Carrying a lower bound's operators from one geometry to the next: the π and unpaired electrons of triplet acrolein with its H5–C1–C2–C3 dihedral at 150°

Triplet acrolein (C₃H₄O, SMILES C=CC=O, with its heavy atoms numbered from the left), turned about its C1–C2 bond so that the dihedral H5–C1–C2–C3 is 150° (from 171°). Bond lengths in Å: C1–C2 1.37; C2–C3 1.40. We keep 6 electrons in 5 localized ROHF/6-31G orbitals of the triplet, and freeze the other 24. Filled in the mean field: 1 = p(O), 2 = π(C1–C2–C3). Half filled: 3 = p′(O), 4 = p(C1) − p(C3). Empty: 5 = π*(C2–C3).

Let a_p and b_p remove an up and a down electron from orbital p, and E_pq = a_p†a_q + b_p†b_q. Then H = Σ h_pq E_pq + ½ Σ (pq|rs) (E_pq E_rs − δ_qr E_ps) is defined by these rounded integrals, with h_pq = h_qp and (pq|rs) = (qp|rs) = (rs|pq). Any others are set to zero. That can drop small repulsion integrals, apart from their mean field, which we add to h. With that and the rounding, this H is only a model of the active space. Energies are in millihartree.
h11 = −2663, h22 = −1892, h33 = −2633, h44 = −1486, h55 = −1636, h12 = −115, h14 = −122, h15 = −104, h23 = −16, h24 = 145, h25 = 62, h34 = −1, h35 = −13, h45 = −223
(11|11) = 722, (11|22) = 254, (11|33) = 664, (11|44) = 215, (11|55) = 316, (22|22) = 424, (22|33) = 250, (22|44) = 323, (22|55) = 423, (33|33) = 750, (33|44) = 208, (33|55) = 306, (44|44) = 420, (44|55) = 320, (55|55) = 457
(12|12) = 10, (13|13) = 35, (14|14) = 25, (15|15) = 39, (24|24) = 66, (25|25) = 103, (34|34) = 2, (35|35) = 4, (45|45) = 67
(11|12) = 17, (11|14) = 92, (11|15) = 96, (11|23) = 5, (11|24) = −59, (11|25) = −47, (11|34) = 2, (11|35) = 11, (11|45) = 84, (22|14) = −20, (22|15) = −40, (22|24) = −31, (22|25) = 45, (22|35) = −3, (22|45) = 12, (33|12) = 15, (33|14) = 83, (33|15) = 86, (33|23) = 6, (33|24) = −56, (33|25) = −40, (33|34) = 2, (33|35) = 13, (33|45) = 77, (44|12) = −9, (44|14) = −30, (44|15) = −12, (44|24) = 60, (44|25) = −9, (44|35) = −2, (44|45) = −58, (55|12) = 7, (55|14) = −13, (55|15) = −37, (55|24) = −46, (55|25) = 24, (55|35) = −3, (55|45) = 34
(12|15) = −5, (12|24) = −18, (12|25) = −26, (12|45) = 20, (13|34) = 7, (13|35) = 9, (14|15) = 28, (14|24) = −9, (14|25) = 2, (14|35) = 2, (14|45) = 13, (15|24) = 10, (15|25) = −4, (15|35) = 3, (15|45) = −3, (24|25) = 18, (24|35) = −2, (24|45) = −60, (25|35) = −5, (25|45) = −37, (34|35) = 2, (35|45) = 3

E₀ is the lowest energy of this finite-basis H for 6 electrons with total spin 1. ⟨H⟩ is linear in the moments γ_pq = ⟨E_pq⟩ and Γ(pq|rs) = ⟨E_pq E_rs⟩ − δ_qr γ_ps, the spin-free one- and two-electron reduced density matrices (RDMs). As H is real, we can take the state to be real, with γ_pq = γ_qp and Γ(pq|rs) = Γ(rs|pq) = Γ(qp|sr). Minimizing ⟨H⟩ over all values of the moments that meet a chosen set of necessary conditions is a semidefinite program, and gives a lower bound (the variational 2-RDM method, or bootstrap).

Our operators are the excitations E_pq, the triplet excitations M_pq = √6 b_p†a_q, the singlet pairs S_pq = b_q a_p + b_p a_q, the triplet pairs T_pq = √6 a_q a_p, the hole pairs S† and T†, and c_p = √2 a_p and c†. The square roots only clear fractions. Averaging a state over all directions of its spin leaves γ and Γ unchanged, so we always do so, for trial states too. Then γ and Γ determine the averages of our operators' products. Normal ordering gives
⟨E_pq†E_rs⟩ = δ_pr γ_qs + Γ(qp|rs)
⟨M_pq†M_rs⟩ = 3δ_pr γ_qs − Γ(qp|rs) − 2Γ(qs|rp)
⟨S_pq†S_rs⟩ = Γ(pr|qs) + Γ(ps|qr)
For holes, add 2δ_pq w_rs + 2δ_rs w_pq − δ_ps w_rq − δ_rq w_ps to each Γ(pq|rs), where w = δ − γ.

The N-representability conditions that we impose are:
- Sum rules, two for the number of electrons and one for the total spin: Σ γ_pp = 6, Σ_r Γ(pq|rr) = 5γ_pq and Σ Γ(pq|qp) = −10.
- Box bounds: 0 ≤ γ_pp ≤ 2, 0 ≤ Γ(pp|qq) ≤ 4, and any other γ is within ±1 and Γ within ±2.
- ⟨A†A⟩ ≥ 0 for each single operator A above.
- The square O†O has ⟨O†O⟩ ≥ 0 for every real combination O of the operators in a chosen basis, so that their moment matrix ⟨A†B⟩ is positive semidefinite. It has a block for each type of operator, and the constant 1 counts as type E. Complete blocks give the P (S, T), Q (S†, T†) and G (E, M) conditions.

This H is small enough to diagonalize, so we do that first. To make a trial state, we take the main kets of the exact lowest state, and optimize and round their amplitudes. This trial state, which we don't normalize, gives an upper bound. In its kets, pq creates the singlet pair a_p†b_q† + a_q†b_p†, pp creates a_p†b_p†, and a lone p creates a_p†.
ψ = 50|11 22 3 4⟩ + 9|11 24 3 5⟩ − 7|11 55 3 4⟩ + 5|11 22 3 5⟩ + 4|11 25 3 4⟩ + 3|11 44 2 3⟩ + 2|11 55 2 3⟩ − 2|22 45 1 3⟩ − |12 55 3 4⟩ + |13 22 4 5⟩ − |22 55 3 4⟩
Its energy is U ≈ −8137.550, and its correlation energy, counted from its first ket, is 35. The orbitals hold 1.99, 1.91, 1.00, 0.99 and 0.10 electrons, each rounded separately. By the gap we mean U minus the lower bound, and by a gain or loss a rise or fall of the lower bound. We also solve with complete blocks beforehand, and use that bound and E₀ to judge our progress and decide when to stop.

We start from 47 operators, and add 12 by a quick search that, after each solve, takes the candidate with the highest estimated gain per operator. That gives this basis:
Complete blocks: c, c†
Block E: all but E12, E23, E34, E41, E43, E51, E53 and E54
Block M: M11, M13, M14, M22, M25, M31, M33, M44, M51, M52, M55
Block S: S11, S13, S22, S25, S33, S44, S55
Block S†: all but S12†, S23†, S24†, S34†, S35† and S45†
Block T: T13, T25
Block T†: T13†, T25†
The bound is then −8333.8.

At each step we look for single operators or small groups that would rule out the current minimizer, and shortlist them, mainly by cheap estimates that use ψ. We try each candidate by solving again, and keep the one that raises the bound most per operator. Those that we show or work through are picked afterwards: the winner, and a sample that favours large gains and violations. Choices are made before rounding, and ties or very near ties are broken arbitrarily. Gains, losses and computed bounds follow from the rounded gaps, so a very small gain or loss shows as zero. Moments, matrix entries, weights and other diagnostics are each rounded from unrounded values, so they can disagree in the last digits, or show as zero when small. Numbers are computed in floating point unless they are called proved. Proved bounds are rounded outwards, and the windows between them come from the printed numbers, as do percentages. By the minimizer we mean the optimal moments, taken near their analytic centre if they aren't unique.

The dual solution is a certificate: it writes ⟨H⟩ as the bound plus nonnegative terms, such as weighted squares. A term's slack is its value in ψ, so the slacks add up to the gap and show where the bound, or ψ, falls short. In a tight certificate, an operator's square can therefore have a large weight only if the operator nearly annihilates ψ. A certificate's split into squares isn't unique, so squares that we quote in different places can come from different splits. If a square averages to −v at the minimizer, forcing it up to zero should raise the bound by about kv²/2, where k is its stiffness. A new operator often gains more than that, since it allows other squares too. One extra solve gives the stiffness of every square: 1/k = gᵀ(∇²Φ)⁻¹g, where g is the gradient of that average with respect to the independent moments, and Φ = −μ Σ log det is the interior-point solver's barrier, summed over the blocks and scalar inequalities, at the central path's point with μ = gap/200.

Step 1. The gap is 196.2. We try 44 candidates, and show 10.
The off-diagonal moments that lower the minimizer's energy most, relative to ψ, are γ12 = 0.46 (0.02 in ψ; coefficient −230 in ⟨H⟩, counting every term with this moment), Γ(11|45) = −0.28 (0.23 in ψ; coefficient 168 in ⟨H⟩) and Γ(14|33) = −0.43 (−0.01 in ψ; coefficient 166 in ⟨H⟩).
add | lowest eigenvector of the enlarged matrix | eigenvalue −v | eigenvector's square in ψ | k | kv²/2 | gain
E41 | 0.7 E41 + 0.6 E35 + 0.4 E45 − 0.2 E42 + … | −2.1 | 0.53 | 20 | 44 | 54.0
E54 | 0.6 E35 + 0.6 E54 + 0.4 E14 − 0.1 E25 + … | −1.9 | 0.40 | 42 | 76 | 66.6
M15 | 0.8 M15 − 0.5 M44 + 0.2 M55 + 0.2 M51 + … | −1.6 | 1.0 | 15 | 19 | 15.7
M24 | 0.6 M14 + 0.6 M24 − 0.4 M51 + 0.3 M44 + … | −0.74 | 1.4 | 2.2 | 0.6 | 14.2
M34 | 0.7 M34 − 0.5 M33 − 0.4 M51 + 0.2 M44 + … | −4.7 | 2.7 | 0.47 | 5.2 | 6.6
M35, M43, M54 | 0.6 M35 − 0.5 M43 − 0.5 M54 + 0.5 M33 + … | −10 | 1.7 | 0.22 | 11 | 55.0
M45 | 0.7 M45 − 0.6 M33 + 0.2 M44 + 0.1 M52 + … | −4.0 | 1.2 | 4.3 | 34 | 15.0
S34 | 0.7 S34 + 0.6 S55 + 0.4 S33 + 0.05 S13 + … | −4.8 | 0.04 | 6.7 | 77 | 17.5
S12† | 0.7 S12† + 0.6 S22† − 0.3 S11† − 0.2 S14† + … | −0.66 | 0.001 | 4.6 | 1.0 | 11.5
S45† | 0.7 S45† + 0.6 S33† + 0.3 S13† + 0.2 S14† + … | −4.1 | 0.44 | 1.9 | 16 | 44.0
We keep E54, which moves an electron from p(C1) − p(C3) to π*(C2–C3).

Step 2. The gap is 129.6. We try 45 candidates.
Slack in each block or other part of the certificate, leaving out any that rounds to zero: box bounds 32, single operators 4, E 43, M 35, S 4, S† 3, c† 9.
Terms with most slack, taking at most one from each block: the square of M14 − 0.57 M51 − 0.48 M55 − 0.27 M25 + … with weight 17 has 33; the square of E22 + 0.87 E55 − 0.85 E21 − 2.27 + … with weight 40 has 21.
Off the diagonal, the energy is lowered most by γ12 = 0.48 (0.02 in ψ; coefficient −230 in ⟨H⟩), Γ(14|33) = −0.35 (−0.01 in ψ; coefficient 166 in ⟨H⟩) and Γ(15|33) = −0.27 (−0.02 in ψ; coefficient 172 in ⟨H⟩).
As a check, we then solve for each operator not yet in block E, with these gains: E12 → 19.2; E23 → 3.3; E34 → 19.6; E41 → 30.6; E43 → 13.4; E51 → 19.0; E53 → 9.5.
And for each not yet in block M: M12 → 1.1; M15 → 5.7; M21 → 14.3; M23 → 0.0; M24 → 11.2; M32 → 0.2; M34 → 6.9; M35 → 0.1; M41 → 2.2; M42 → 0.0; M43 → 6.2; M45 → 7.8; M53 → 0.0; M54 → 5.6.
And for each not yet in block S: S12 → 0.9; S14 → 0.0; S15 → 1.0; S23 → 0.2; S24 → 0.9; S34 → 5.6; S35 → 0.3; S45 → 14.2.
And for each not yet in block S†: S12† → 10.3; S23† → 1.1; S24† → 2.0; S34† → 9.1; S35† → 1.0; S45† → 30.0.
And for each not yet in block T†: T12† → 0.0; T14† → 0.0; T15† → 2.7; T23† → 0.0; T24† → 0.0; T34† → 0.0; T35† → 0.0; T45† → 0.0.
The best of these is also the best of our candidates. We keep E41, which moves an electron from p(O) to p(C1) − p(C3).

Step 3. The gap is 99.0. We try 47 candidates, and show 8.
add | eigenvector | −v | in ψ | k | kv²/2 | gain
E12 | 0.7 E12 − 0.4 E11 + 0.3 E22 − 0.2 E15 + … | −0.56 | 0.17 | 70 | 11 | 27.0
E34, E43, E53 | 0.5 E34 + 0.5 E43 + 0.4 E35 + 0.4 E33 + … | −4.7 | 0.14 | 5.4 | 60 | 30.1
M34, M53 | 0.7 M34 − 0.5 M33 − 0.4 M53 + 0.1 M44 + … | −5.9 | 2.3 | 1.0 | 17 | 11.1
M43 | 0.7 M33 − 0.7 M43 − 0.2 M44 − 0.08 M14 + … | −4.6 | 2.2 | 0.46 | 4.9 | 6.4
S45 | 0.8 S45 + 0.6 S33 + 0.09 S11 + 0.06 S13 + … | −3.0 | 0.09 | 6.7 | 30 | 8.6
S12† | 0.7 S12† − 0.6 S11† + 0.4 S22† − 0.2 S15† + … | −0.54 | 0.002 | 40 | 5.8 | 9.1
S45† | 0.7 S33† + 0.7 S45† + 0.1 S11† − 0.04 S15† + … | −3.6 | 0.43 | 8.7 | 56 | 16.1
T34† | 0.9 T13† + 0.4 T34† − 0.1 T25† | −0.25 | 0.34 | 130 | 4.1 | 5.1
We keep E12, which moves an electron from π(C1–C2–C3) to p(O). Since E12 puts an electron into the nearly full p(O), it nearly annihilates ψ, and its square averages to only 0.0059 there. The new certificate has E12 in the square of E22 + 0.76 E55 + 0.67 E12 + 0.37 E45 − 2.82 + …, with weight 77, and its cross terms with E12 supply 38 of the coefficient 40 of Γ(12|54) in ⟨H⟩.

In tables, O combines the new operators, and perhaps some already in the basis, so that its square has a negative average at the minimizer.

Steps 4 to 7, showing only what we keep:
step | gap | add | O | ⟨O†O⟩ | in ψ | gain
4 | 72.0 | E34 | E34 + E35 | −3.8 | 0.09 | 21.3
5 | 50.7 | S45† | S33† + 0.9 S45† | −6.4 | 0.81 | 12.1
6 | 38.6 | E51 | E15 − 0.6 E55 + 0.4 E12 + 0.2 E51 + 0.15 E11 − 0.1 E22 | −0.025 | 0.10 | 6.9
7 | 31.7 | S24† | S13† − S24† | −0.39 | 0.094 | 5.6

With 7 operators added, the gap is 26.07. We stop here, and accept this gap against the 10.34 that complete blocks would leave. We try removing each operator in turn, and drop 30 that add little. We keep these, with a gap of 26.81:
Block E: all but E23, E33, E43 and E53
Block S: S22, S44, S55
Block S†: all but S12†, S23†, S34† and S35†

The sum-of-squares certificate for the conditions that we chose, rounded to rational numbers and verified in exact arithmetic, proves E₀ ≥ −8164.36. These are some of its main squares:
weight | operator | slack
273 | E44 + 0.72 E22 + 0.63 E55 − 2.33 + … | 2.8
128 | E25 + 0.24 E22 + 0.23 E52 − 0.38 + … | 2.1
91 | E22 + 0.95 E55 − 0.53 E15 − 2 + … | 3.2
76 | S24† + 0.3 S44† − 0.25 S45† − 0.16 S11† + … | 0.3
The sum E22 + E55 counts the electrons in π(C1–C2–C3) and π*(C2–C3) together, and that number fluctuates much less than its parts: its variance is 0.020 in ψ, against 0.11 for E22 alone.
To see why E25 and E52 go together, note that E25|11 55 3 4⟩ = E52|11 22 3 4⟩. These kets have amplitudes −7 and 50 in ψ, so they cancel in E25 + 0.14 E52. Its square averages to 0.0029 in ψ, against 0.039 for E25 alone.
The sum E22 + E55 counts the electrons in π(C1–C2–C3) and π*(C2–C3) together, and that number fluctuates much less than its parts: its variance is 0.020 in ψ, against 0.13 for E55 alone.

With the trial state, we have proved −8164.36 ≤ E₀ ≤ −8137.55, a window of 26.81, or 77% of ψ's correlation energy. Our earlier diagonalization gave E₀ ≈ −8138.71, so the lower bound is off by 25.65 and the upper by 1.16.

The next geometry: the π and unpaired electrons of triplet acrolein with its H5–C1–C2–C3 dihedral at 125°. The orbitals are now 1 = p(O), 2 = π(C2–C3), 3 = p′(O), 4 = p(C1), 5 = π*(C2–C3). We number each geometry's orbitals to match the last as well as we can, by their names, integrals and mean-field density, and carry each operator over by those numbers. H now has these integrals:
h11 = −2673, h22 = −1931, h33 = −2622, h44 = −1392, h55 = −1698, h12 = −116, h13 = −2, h14 = −68, h15 = −132, h23 = 132, h24 = 75, h25 = 115, h34 = −30, h35 = 50, h45 = −137
(11|11) = 739, (11|22) = 278, (11|33) = 664, (11|44) = 168, (11|55) = 332, (22|22) = 433, (22|33) = 279, (22|44) = 280, (22|55) = 441, (33|33) = 732, (33|44) = 171, (33|55) = 325, (44|44) = 502, (44|55) = 279, (55|55) = 477
(12|12) = 10, (13|13) = 35, (14|14) = 7, (15|15) = 43, (23|23) = 14, (24|24) = 22, (25|25) = 123, (35|35) = 9, (45|45) = 22
(11|12) = 16, (11|14) = 50, (11|15) = 111, (11|23) = −55, (11|24) = −34, (11|25) = −58, (11|35) = −33, (11|45) = 46, (22|14) = −6, (22|15) = −40, (22|23) = 22, (22|24) = −27, (22|25) = 17, (22|35) = 11, (22|45) = 20, (33|12) = 14, (33|14) = 43, (33|15) = 95, (33|23) = −62, (33|24) = −32, (33|25) = −49, (33|35) = −37, (33|45) = 42, (44|12) = −12, (44|14) = −22, (44|15) = −20, (44|23) = 17, (44|24) = 52, (44|25) = 28, (44|35) = 11, (44|45) = −51, (55|12) = 8, (55|15) = −35, (55|23) = 16, (55|24) = −33, (55|35) = 6, (55|45) = 29
(12|24) = −8, (12|25) = −30, (12|35) = −5, (12|45) = 9, (13|35) = 8, (14|15) = 15, (14|23) = −7, (15|23) = −18, (15|25) = −6, (15|35) = −11, (23|25) = 16, (23|35) = 8, (24|25) = 22, (24|45) = −20, (25|35) = 19, (25|45) = −29, (35|45) = −5

As before, we first diagonalize H, solve with complete blocks, and make a trial state:
ψ = 50|22 33 1 4⟩ − 47|11 22 3 4⟩ − 30|11 33 2 4⟩ + 16|15 33 2 4⟩ + 10|11 33 4 5⟩ − 9|33 55 1 4⟩ − 8|11 35 2 4⟩ + 8|11 55 3 4⟩ + 6|11 33 2 5⟩ + 5|25 33 1 4⟩ + 4|11 44 2 3⟩ + 4|33 44 1 2⟩ − 3|11 45 2 3⟩ − 3|11 55 2 3⟩ − 3|22 33 1 5⟩ − 3|22 44 1 3⟩ + 3|33 44 1 5⟩ − 3|33 45 1 2⟩ − 3|33 55 1 2⟩ − 2|11 25 3 4⟩ − 2|11 44 3 5⟩ + 2|13 22 4 5⟩ + |22 55 3 4⟩ + |33 55 2 4⟩
Its energy is U ≈ −8122.643. The orbitals hold 1.53, 1.70, 1.63, 1.00 and 0.15 electrons, each rounded separately.

With the same 36 operators, the bound is −8283.4 and the gap is 160.8. This is what removing some of them would lose, for the last H and for this one:
operator | loss before | loss now
E13 | 4.7 | 43.4
E32 | 49.5 | 929
E45 | 139.6 | 95.3
E54 | 21.0 | 23.2
E55 | 711 | 877
S44 | 1.78 | 0.3
S55 | 2.20 | 3.2
S11† | 20.9 | 16.9
S44† | 10.9 | 3.4

Step 1. The gap is 160.8. We try 24 candidates, and show 7.
Slack by part: single operators 6, E 134, S† 21.
Off the diagonal, the energy is lowered most by γ23 = −0.84 (−0.24 in ψ; coefficient 264 in ⟨H⟩), Γ(22|23) = −1.56 (−0.22 in ψ; coefficient 44 in ⟨H⟩) and γ35 = −0.16 (0.08 in ψ; coefficient 100 in ⟨H⟩).
add | eigenvector | −v | in ψ | k | kv²/2 | gain
E23 | 0.8 E23 + 0.4 E22 + 0.3 E32 + 0.2 E25 + … | −1.6 | 0.52 | 75 | 96 | 112.9
M22, M32 | 0.8 M22 − 0.6 M32 | −3.3 | 0.16 | 10 | 54 | 42.6
S23 | 0.7 S23 + 0.5 S22 + 0.4 S55 + … | −1.6 | 1.0 | 28 | 36 | 24.9
S33 | 0.9 S55 + 0.5 S33 + 0.2 S22 + 0.03 S44 | −0.17 | 0.55 | 31 | 0.4 | 1.1
S34 | 0.8 S44 − 0.7 S34 + … | −0.69 | 0.21 | 56 | 13 | 11.0
S23† | 0.7 S23† − 0.5 S33† + 0.5 S22† + 0.2 S25† + … | −2.3 | 0.04 | 44 | 116 | 89.0
c2†, c3† | 0.8 c2† − 0.6 c3† | −0.36 | 0.10 | 390 | 25 | 17.6
We keep E23, which moves an electron from p′(O) to π(C2–C3).

Step 2. The gap is 47.9. We try 24 candidates.
Slack by part: single operators 2.6, E 40.0, S 0.4, S† 4.9.
Terms with most slack: the square of E12 − 0.98 E25 − 0.85 E55 + 3.14 + … with weight 17 has 13; the square of S11† + 0.88 S33† + 0.83 S22† − 0.71 S13† + … with weight 14 has 3.7.
Off the diagonal, the energy is lowered most by Γ(11|15) = −0.26 (−0.14 in ψ; coefficient 222 in ⟨H⟩), Γ(23|33) = −0.08 (−0.24 in ψ; coefficient −124 in ⟨H⟩) and Γ(11|23) = −0.32 (−0.48 in ψ; coefficient −110 in ⟨H⟩).
As a check, we then solve for each operator not yet in block E, with these gains: E33 → 0.0; E43 → 8.6; E53 → 4.6.
And for each not yet in block S: S11 → 0.3; S12 → 0.0; S13 → 0.0; S14 → 0.0; S15 → 0.0; S23 → 2.6; S24 → 0.4; S25 → 0.0; S33 → 0.1; S34 → 5.6; S35 → 0.0; S45 → 0.0.
And for each not yet in block S†: S12† → 4.4; S23† → 8.9; S34† → 6.2; S35† → 0.6.
The best of these is also the best of our candidates. We keep S23†, which puts a singlet pair into π(C2–C3) and p′(O). Note that S23†|11 35 2 4⟩ = −S25†|11 33 2 4⟩ and S23†|11 25 3 4⟩ = −S25†|11 33 2 4⟩. In ψ, |11 35 2 4⟩, |11 25 3 4⟩ and |11 33 2 4⟩ have amplitudes −8, −2 and −30, so they cancel in S23† + 0.33 S25†. Its square averages to 0.0050 in ψ, against 0.026 for S23† alone. The new certificate has S23† in the square of S23† − 0.32 S13† + 0.31 S24† + 0.26 S25† − 0.25 S33† + …, with weight 27, and its cross terms with S23† supply −28 of the coefficient −124 of Γ(23|33) in ⟨H⟩.

Step 3. The gap is 39.0. We try 23 candidates, and show 8.
(a) The minimizer has γ11 = 1.693 (1.53 in ψ), Γ(11|12) = 0.371 (0.27 in ψ; coefficient 32 in ⟨H⟩), γ12 = 0.284, γ22 = 1.68, Γ(11|11) = 1.43, Γ(11|22) = 2.76 and Γ(12|21) = −1.37. For O = S12† − 0.8 S11†,
⟨O†O⟩ = [2 − γ11 − γ22 + Γ(11|22) + Γ(12|21)] + 0.64[4 − 4γ11 + 2Γ(11|11)] − 1.6[2Γ(11|12) − 2γ12] = 0.02 + 0.06 − 0.28 = −0.20, against 0.079 in ψ.
Adding S12† would give the enlarged matrix the lowest eigenvalue −0.22, whose eigenvector's square has stiffness 130, which suggests a gain of 3.1. It gains 4.8.
(b) The minimizer has Γ(34|44) = 0.30 (0.05 in ψ; coefficient 0 in ⟨H⟩), γ33 = 1.42, γ34 = 0.303, γ44 = 1.005, Γ(34|43) = −0.88 and Γ(44|44) = 0.02. For O = E44 − 0.6 E43 − 0.8,
⟨O†O⟩ = [γ44 + Γ(44|44)] + 0.36[γ33 + Γ(34|43)] + 0.64 − 1.2[γ34 + Γ(34|44)] − 1.6γ44 + 0.96γ34 = 1.025 + 0.194 + 0.640 − 0.724 − 1.608 + 0.291 = −0.182, against 0.22 in ψ.
Adding E43 would give eigenvalue −0.18 and stiffness 210, so we expect 3.4. It gains 7.4.
(c) The minimizer has Γ(33|44) = 1.40. For O = S44 − 0.7 S34,
⟨O†O⟩ = 2Γ(44|44) + 0.49[Γ(33|44) + Γ(34|43)] − 2.8Γ(34|44) = 0.04 + 0.25 − 0.84 = −0.55, against 0.22 in ψ.
Adding S34 would give eigenvalue −0.37 and stiffness 63, so we expect 4.3. It gains 4.7.
Gains from other candidates: S23 → 1.0; S24 → 0.4; S34† → 4.4; S35† → 0.6; T13† and T23† → 2.3.
We keep E43, which moves an electron from p′(O) to p(C1).

Step 4. The gap is 31.6. We try 23 candidates, and show 12.
Slack by part: single operators 2.4, E 23.2, S 0.5, S† 5.5.
(a) The minimizer has Γ(11|12) = 0.42 (0.27 in ψ; coefficient 32 in ⟨H⟩) and Γ(11|11) = 1.32 (1.07 in ψ). For A = M11, B = M21 and C = M55,
⟨A†A⟩ = 3γ11 − 3Γ(11|11) = 0.95
⟨A†B⟩ = −3Γ(11|12) = −1.26, ⟨B†B⟩ = 3γ11 − 2Γ(11|22) − Γ(12|21) = 0.89
⟨A†C⟩ = −Γ(11|55) − 2Γ(15|51) = −0.27, ⟨B†C⟩ = −Γ(12|55) − 2Γ(15|52) = −0.04, ⟨C†C⟩ = 3γ55 − 3Γ(55|55) = 0.23
So O = A + B + 0.5C has ⟨O†O⟩ = −0.93, against 0.48 in ψ.
Adding M11, M21 and M55 would give eigenvalue −0.42 and stiffness 50, so we expect 4.4. They gain 2.8.
(b) The minimizer has Γ(11|12) = 0.421 (0.27 in ψ; coefficient 32 in ⟨H⟩), γ11 = 1.639 (1.53 in ψ), γ12 = 0.320, γ22 = 1.68, Γ(11|11) = 1.32, Γ(11|22) = 2.66 and Γ(12|21) = −1.29. For O = S12† − 0.9 S11†,
⟨O†O⟩ = [2 − γ11 − γ22 + Γ(11|22) + Γ(12|21)] + 0.81[4 − 4γ11 + 2Γ(11|11)] − 1.8[2Γ(11|12) − 2γ12] = 0.05 + 0.07 − 0.36 = −0.24, against 0.079 in ψ.
Adding S12† would give eigenvalue −0.22 and stiffness 83, so we expect 2.0. It gains 4.4.
Gains from other candidates: E53 → 2.0; M11 and M21 → 1.4; S13, S23 and S24 → 1.4; S24 → 0.2; S34 → 0.0; S45 → 0.0; S34† → 0.8; S35† → 1.3; T12† and T13† → 1.8; T13† and T23† → 3.3.
We keep S12†, which puts a singlet pair into p(O) and π(C2–C3). Note that S12†|15 33 2 4⟩ = −S15†|22 33 1 4⟩ and S12†|25 33 1 4⟩ = −S15†|22 33 1 4⟩. In ψ, |15 33 2 4⟩, |25 33 1 4⟩ and |22 33 1 4⟩ have amplitudes 16, 5 and 50, so they cancel in S12† + 0.42 S15†. Its square averages to 0.0010 in ψ, against 0.083 for S12† alone. The new certificate has S12† in the square of S12† + 0.32 S15† − 0.3 S25† − 0.15 S11† + …, with weight 41, and its cross terms with S12† supply −25 of the coefficient −80 of Γ(15|22) in ⟨H⟩.

Steps 5 and 6, showing only what we keep:
step | gap | add | O | ⟨O†O⟩ | in ψ | gain
5 | 27.18 | E53 | E25 + 0.3 E52 − 0.2 E12 + 0.2 E35 + 0.1 E53 − 0.1 E54 | −0.013 | 0.045 | 2.31
6 | 24.87 | T12†, T15†, T23† | T12† + 0.7 T23† − 0.3 T15† | −0.50 | 0.12 | 6.75

With 8 operators added, the gap is 18.12. We stop here, and accept this gap against the 8.22 that complete blocks would leave. We try removing each operator in turn, and drop S22, S44 and S55, which add little. The gap is then 18.62.

The sum-of-squares certificate for the conditions that we chose, rounded to rational numbers and verified in exact arithmetic, proves E₀ ≥ −8141.26. These are some of its main squares:
weight | operator | slack
341 | E44 + 0.51 E22 + 0.44 E55 − 1.78 + … | 1.3
144 | E25 + 0.26 E52 + 0.16 E22 − 0.26 + … | 2.4
121 | E55 + 0.96 E22 − 0.52 E15 − 1.57 + … | 2.0
27 | T12† + 0.41 T23† − 0.32 T15† | 2.5
Note that E25|33 55 1 4⟩ = E52|22 33 1 4⟩. These kets have amplitudes −9 and 50 in ψ, so they cancel in E25 + 0.18 E52. Its square averages to 0.027 in ψ, against 0.067 for E25 alone.

With the trial state, we have proved −8141.26 ≤ E₀ ≤ −8122.64, a window of 18.62. Our earlier diagonalization gave E₀ ≈ −8123.90, so the lower bound is off by 17.36 and the upper by 1.26.

The next geometry: the π and unpaired electrons of triplet acrolein with its H5–C1–C2–C3 dihedral at 100°. H now has these integrals:
h11 = −2672, h22 = −1913, h33 = −2637, h44 = −1366, h55 = −1732, h12 = −123, h14 = −20, h15 = −143, h23 = 14, h24 = 21, h25 = 136, h34 = −21, h35 = 7, h45 = −40
(11|11) = 742, (11|22) = 275, (11|33) = 673, (11|44) = 154, (11|55) = 342, (22|22) = 448, (22|33) = 271, (22|44) = 267, (22|55) = 450, (33|33) = 750, (33|44) = 156, (33|55) = 332, (44|44) = 531, (44|55) = 260, (55|55) = 485
(12|12) = 10, (13|13) = 36, (15|15) = 49, (23|23) = 2, (24|24) = 3, (25|25) = 133, (35|35) = 4, (45|45) = 3
(11|12) = 14, (11|14) = 15, (11|15) = 122, (11|23) = −6, (11|24) = −10, (11|25) = −68, (11|34) = 3, (11|35) = −3, (11|45) = 14, (22|14) = −2, (22|15) = −44, (22|23) = 3, (22|24) = −9, (22|25) = 14, (22|45) = 5, (33|12) = 13, (33|14) = 14, (33|15) = 107, (33|23) = −7, (33|24) = −9, (33|25) = −62, (33|34) = 3, (33|35) = −3, (33|45) = 13, (44|12) = −12, (44|14) = −8, (44|15) = −25, (44|23) = 2, (44|24) = 18, (44|25) = 45, (44|34) = 3, (44|45) = −16, (55|12) = 9, (55|15) = −34, (55|23) = 2, (55|24) = −11, (55|25) = −17, (55|45) = 9
(12|15) = −2, (12|24) = −2, (12|25) = −33, (12|45) = 3, (13|35) = 10, (14|15) = 5, (15|23) = −2, (15|25) = −8, (23|25) = 2, (24|25) = 7, (24|45) = −2, (25|35) = 2, (25|45) = −10

As before, we first diagonalize H, solve with complete blocks, and make a trial state:
ψ = 50|22 33 1 4⟩ − 32|11 33 2 4⟩ + 15|15 33 2 4⟩ + 10|11 33 4 5⟩ − 9|33 55 1 4⟩ + 6|25 33 1 4⟩ + 2|11 33 2 5⟩ + 2|33 44 1 2⟩ + |22 33 4 5⟩ − |22 44 1 3⟩ − |33 55 1 2⟩ + |33 55 2 4⟩
Its energy is U ≈ −8103.898. The orbitals hold 1.28, 1.57, 2.00, 1.00 and 0.15 electrons.

With the same 41 operators, the bound is −8118.96 and the gap is 15.06. This is what removing some of them would lose, for the last H and for this one:
operator | loss before | loss now
1 | 388 | 340
E53 | 3.41 | 0.08
E55 | 602 | 406
S13† | 6.95 | 0.41
S23† | 9.49 | 0.41
S55† | 18.5 | 17.6

Step 1. The gap is 15.06. We try 22 candidates, and show 10.
Slack by part: E 7.5, S† 5.7, T† 1.9.
Terms with most slack: the square of E25 + 0.4 E15 − 0.39 E55 + 0.38 + … with weight 110 has 3.6; the square of S22† + 0.74 S11† + 0.46 S33† − 0.35 S15† + … with weight 24 has 2.4; the square of T12† − 0.23 T15† + 0.04 T23† with weight 36 has 1.8.
(a) The minimizer has Γ(15|25) = −0.132 (−0.08 in ψ; coefficient −16 in ⟨H⟩), Γ(55|55) = 0.027 (0.041 in ψ), Γ(11|22) = 1.94, Γ(11|25) = 0.11, Γ(11|55) = 0.22, Γ(12|21) = −0.87, Γ(12|51) = −0.39, Γ(15|51) = 0.03 and Γ(15|55) = −0.001. For O = S55 + 0.3 S12 + 0.3 S15,
⟨O†O⟩ = 2Γ(55|55) + 0.09[Γ(11|22) + Γ(12|21)] + 0.09[Γ(11|55) + Γ(15|51)] + 1.2Γ(15|25) + 1.2Γ(15|55) + 0.18[Γ(11|25) + Γ(12|51)] = 0.054 + 0.096 + 0.023 − 0.158 − 0.001 − 0.050 = −0.036, against 0.019 in ψ.
Adding S12, S15 and S55 would give eigenvalue −0.032 and stiffness 42, so we expect 0.02. They gain 0.04.
(b) The minimizer has Γ(25|25) = −0.39 (−0.22 in ψ; coefficient 133 in ⟨H⟩) and Γ(12|55) = 0.078 (0.052 in ψ; coefficient 18 in ⟨H⟩). For A = M15, B = M25 and C = M52,
⟨A†A⟩ = 3γ55 − 2Γ(11|55) − Γ(15|51) = 0.06
⟨A†B⟩ = −2Γ(12|55) − Γ(15|52) = −0.14, ⟨B†B⟩ = 3γ55 − 2Γ(22|55) − Γ(25|52) = 0.37
⟨A†C⟩ = −3Γ(15|25) = 0.40, ⟨B†C⟩ = −3Γ(25|25) = 1.18, ⟨C†C⟩ = 3γ22 − 2Γ(22|55) − Γ(25|52) = 4.48
So O = A + 0.9B − 0.3C has ⟨O†O⟩ = −0.37, against 0.20 in ψ.
Adding M15, M25 and M52 would give eigenvalue −0.19 and stiffness 100, so we expect 1.8. They gain 2.38.
Gains from other candidates: M11 and M21 → 0.04; M12, M15 and M22 → 1.95; M12 and M22 → 0.26; S11, S12 and S55 → 0.06; S22 and S55 → 0.67; S34† → 0.03; T13† → 1.42; T25† → 0.34.
We keep T13†, which puts a triplet pair into p(O) and p′(O). Since T13† puts an electron into the nearly full p′(O), it nearly annihilates ψ, and its square averages to only 0.0005 there. The new certificate has T13† in the square of T13† + 0.5 T23† + …, with weight 25, and its cross terms with T13† supply −74 of the coefficient −246 of γ12 in ⟨H⟩.

With 1 operator added, the gap is 13.64. We stop here, and accept this gap against the 5.46 that complete blocks would leave. We try removing each operator in turn, and drop E13, E23, E53, S44† and S45†, which add little. The gap is then 14.34.

The sum-of-squares certificate for the conditions that we chose, rounded to rational numbers and verified in exact arithmetic, proves E₀ ≥ −8118.25. These are some of its main squares:
weight | operator | slack
335 | E44 + 0.55 E22 + 0.42 E55 − 1.93 + … | 0.5
145 | E25 + 0.29 E52 + 0.18 E22 − 0.14 + … | 2.8
121 | E22 + 0.97 E55 − 0.59 E15 − 1.68 + … | 1.3
54 | S12† + 0.44 S15† + 0.25 S11† + 0.03 S55† + … | 0.2

With the trial state, we have proved −8118.25 ≤ E₀ ≤ −8103.89, a window of 14.36. Our earlier diagonalization gave E₀ ≈ −8104.67, so the lower bound is off by 13.58 and the upper by 0.78.

Here is a summary, with the gap that each H has if we give it the final basis, or complete blocks:
H5–C1–C2–C3 in degrees | gap at first | added | dropped | kept | gap then | with the final basis | with complete blocks
150 | 196.2 | 7 | 30 | 36 | 26.81 | 35.1 | 10.34
125 | 160.8 | 8 | 3 | 41 | 18.62 | 41.3 | 8.22
100 | 15.06 | 1 | 5 | 37 | 14.34 | 14.34 | 5.46